Bosons at fillings 1/2, 2 and 20 of the lowest Landau level, between two metal gates and a contact force

Spinless bosons on the infinite plane are confined to the lowest Landau level, with ν particles per flux quantum. Lengths are in magnetic lengths. Metal planes lie at distance 3 on both sides. The pair potential is v(r) = 2 Σⱼ (−1)ʲ/√(r² + 36j²), summed over all integers j, with transform v̂(k) = 2 × 2π tanh(3k)/k. A contact force adds the pseudopotential V₀ = 1. We bound ε, the least interaction energy per particle less the uniform mean field, in this projected model.

Bounds are rounded outwards: lower ones and their terms down, and upper ones (the trial states' energies) up. Gaps and percentages come from the printed numbers.

The guiding centres Rⱼ have a structure factor s = ⟨|Σⱼ exp(ik·Rⱼ)|²⟩/N ≥ 0, averaged over angles and without the mean density's peak. Write x = k² and [f] = ∫s f exp(−x/2) dx. A particle has on average aₘ = 2ν − 2(−1)ᵐ + [Lₘ] ≥ 0 partners of relative angular momentum m, with Laguerre's Lₘ(x). The statistics make aₘ = 0 for odd m. With U = 1 + v̂/(4π), ε = ε₀ + [U]/2, where ε₀ = −½∫U exp(−x/2) dx = −2.030, rounded down. Since s ≥ 0, any W ≤ U has [W] ≤ [U]. A certificate is a W whose moment the constraints bound from below. Interval arithmetic proves each inequality for all x > 0.

ν = 1/2.
W = 1.68L₀ + 0.07L₁ = 1.75 − 0.07x ≤ U

x | 0.5 | 1 | 2 | 4 | 7 | 10 | 15
U | 2.374 | 1.995 | 1.707 | 1.500 | 1.378 | 1.316 | 1.258
W | 1.715 | 1.680 | 1.610 | 1.470 | 1.260 | 1.050 | 0.700

So [W] = 3.22 − 3.5ν + 1.68a₀, and ε ≥ −2.030 + 0.735 = −1.295.

ν = 2.
W = −0.248L₁ + 0.034L₃ = −0.214 + 0.146x + 0.102x²/2 − 0.034x³/6 ≤ U

x | 0.5 | 1 | 2 | 4 | 7.4 | 10 | 15
U | 2.374 | 1.995 | 1.707 | 1.500 | 1.368 | 1.316 | 1.258
W | −0.129 | −0.023 | 0.237 | 0.823 | 1.363 | 0.679 | −5.674

So [W] = 0.428 + 0.428ν, and ε ≥ −2.030 + 0.642 = −1.388.

ν = 20. Use the same certificate.

So [W] = 0.428 + 0.428ν, and ε ≥ −2.030 + 4.494 = 2.464.

From above, a condensate with one vortex in each cell of area 2π has ε = νΣU(G²) exp(−G²/2), over nonzero reciprocal vectors. The triangular lattice's first shells, of six each, have G² = 4π/√3 times 1, 3 and 4, where U = 1.371, 1.214 and 1.186. The table sums all shells, unrounded. Laughlin's 1/p state has aₘ = 0 for m < p, so its energy is at most the largest that the constraints then allow.

State | ν = 1/2 | ν = 2 | ν = 20
triangular vortex lattice | 0.11 | 0.44 | 4.38
square vortex lattice | 0.13 | 0.51 | 5.03
Laughlin fluid | −0.83 (1/2) | – | –
domains of Laughlin's 1/2 and a vortex lattice | – | 1.20 (lattice at ν = 9/4) | –

Optimized lower bounds follow, first from the pair constraints up to a given m, and last with one group of them left out.

Constraints | ν = 1/2 | ν = 2 | ν = 20 | Time
s ≥ 0 alone | −2.03 | −2.03 | −2.03 | –
m ≤ 1 | −1.28 | −2.03 | −2.03 | 0.03 s
m ≤ 3 | −1.28 | −1.39 | 2.47 | 0.04 s
m ≤ 5 | −1.28 | −1.34 | 2.59 | 0.04 s
m ≤ 7 | −1.28 | −1.34 | 2.59 | 0.05 s
m ≤ 11 | −1.28 | −1.32 | 2.61 | 0.07 s
m ≤ 15 | −1.28 | −1.32 | 2.61 | 0.1 s
m ≤ 19 | −1.28 | −1.32 | 2.61 | 0.1 s
m ≤ 19 without the statistics' zeros | −1.28 | −2.03 | −2.03 | –
m ≤ 19 without aₘ ≥ 0 | −1.71 | −1.38 | 2.56 | –

With gaps relative to |ε₀|:
At ν = 1/2, −1.28 ≤ ε ≤ −0.83 (22%).
At ν = 2, −1.32 ≤ ε ≤ 0.44 (87%).
At ν = 20, 2.61 ≤ ε ≤ 4.38 (87%).

The first amplitudes at the relaxations' optima are uncertified, and 0 means under 0.0005.

m | 0 | 2 | 4 | 6
pseudopotential Vₘ | 2.34 | 0.278 | 0.134 | 0.0779
ν = 1/2: aₘ with pair constraints | 0 | 1.58 | 5.18 | 0
ν = 2: aₘ with pair constraints | 3.03 | 13.55 | 0 | 12.36
in the best trial state | 4.64 | 12.26 | 0 | 17.14
ν = 20: aₘ with pair constraints | 44.77 | 123.97 | 0 | 165.88
in the best trial state | 46.38 | 122.63 | 0 | 171.42